Torsional levels of cyclohexanol

Let φ be the H–C–O–H dihedral angle of cyclohexanol (SMILES OC1CCCCC1), in one puckered conformation. In cm⁻¹, on 2π-periodic functions,

H = −F d²/dφ² + V, F = 20.8, V = 235 + cos φ + 49 cos 2φ + 204 cos 3φ − 10 cos 4φ − 10 cos 5φ.

V was fitted to MP2/def2-TZVP energies along a relaxed scan (rms error 4 cm⁻¹), and F to the inverse reduced moment of inertia; the rounded numbers define H. Let E₀ < E₁ < … be the levels whose states are even in φ. Bound the ground level E₀ and the spacings above it, and find what they prove about the shape of cyclohexanol. All claims are about this model, not about experiment.

Bounds, including derived ones, the tabulated min U and any figure marked "at least", are rounded outwards (lower ones down, upper ones up). Percentages come from the printed numbers.

Between 0° and 180°, V peaks at 0° (469.0) and 122° (425.5). The well at 65° has V = 0.37 and V″ = 2074.0, so its harmonic quantum is √(2·20.8·2074.0) = 293.73 and its harmonic ground level 147.24. The well at 180° has V = 79.00 and V″ = 1551.0, so its harmonic quantum is √(2·20.8·1551.0) = 254.01 and its harmonic ground level 206.01.

For any S(φ), Barta's inequality with exp S gives E₀ ≥ min U, where U = V − 20.8(S″ + S′²). A cosine series S makes U a polynomial in cos φ, whose minimum is checked by Sturm's theorem.

S = 0.7 cos φ − 0.43 cos 2φ gives U ≈ 222 + 28 cos φ + 18 cos 2φ + 191 cos 3φ − 2 cos 4φ − 10 cos 5φ, with the minima 29 at 63° and 29 at 180°.

S = 0.523 cos φ − 0.531 cos 2φ − 0.502 cos 3φ gives a U with the minima 118.0 at 47°, 118.0 at 79° and 117.9 at 180°.

S = 1.0369 cos φ − 0.8049 cos 2φ − 0.5769 cos 3φ + 0.041 cos 4φ − 0.0455 cos 5φ − 0.00927 cos 6φ gives a U with the minima 128.84 at 41°, 128.86 at 67°, 128.84 at 94° and 128.82 at 180°.

cosines in S | best min U found | distance to the upper bound 132.338366, relative to the zero-point energy 132 | time
1 | 0.3 | 100% | 60 ms
2 | 28.6 | 79% | 90 ms
3 | 117.9 | 11% | 100 ms
4 | 118.6 | 10% | 200 ms
6 | 128.8 | 2.7% | 300 ms
8 | 130.9 | 1.1% | 400 ms
12 | 131.93 | 0.31% | 800 ms

Excited levels need another argument. Keep cos mφ for m ≤ M. Within the omitted waves H ≥ 20.8m², and only the first 5 of them couple back, so a finite matrix bounds every level from below. That floor passes E₁ only from m ≈ √(193.8/20.8) = 3.1. The upper ends are Ritz values, and the results after this table use M = 16. Rows that would repeat the one above are left out.

M | E₀ | E₁ | time
4 | [128, 140] | [191.3, 197.6] | 5 ms
6 | [132.31, 132.48] | [193.74, 193.99] | 7 ms
8 | [132.336, 132.354] | [193.7936, 193.7965] | 8 ms
10 | [132.33830, 132.33900] | [193.793989, 193.794059] | 10 ms
12 | [132.338365, 132.338372] | [193.793995, 193.793996] | 10 ms
14 | [132.338365, 132.338366] | [193.793995, 193.793996] | 10 ms

In this table Barta's bound with 4 cosines is passed at M = 4. The lowest harmonic level, 147.24, is too high by at least 14.

With E₁ in [193.793995, 193.793996], the spacing E₁ − E₀ is 61.455 to 61.456. The same truncation works in the other sector, where the bounds are subtracted before rounding. Among sin mφ, the lowest level is 1.1032 to 1.1033 above E₀. E₀ is about 293.2 below the lowest peak, at 122°.

Which levels belong to the well at 180°? A Ritz vector's residual, over the certified distance to the neighbouring levels, bounds the error in any probability (Davis–Kahan), here by 3×10⁻⁵. The weights from 122° to 180°, with its symmetric images, are:

level | energy | weight
E₀ | [132.338365, 132.338366] | [0.002, 0.003]
E₁ | [193.793995, 193.793996] | [0.992, 0.993]

So E₁ is the first of these levels to lie mostly in that range, and it is below the well's rim, 425.5. That conformer of cyclohexanol is 61.455 to 61.456 cm⁻¹ above the ground level. Against the well at 65°, the minima alone would say 78.63, and the harmonic levels 58.77.

Gaps and ratios use the printed bounds unless stated. Intermediate decimals and uncertified values are each rounded from full precision.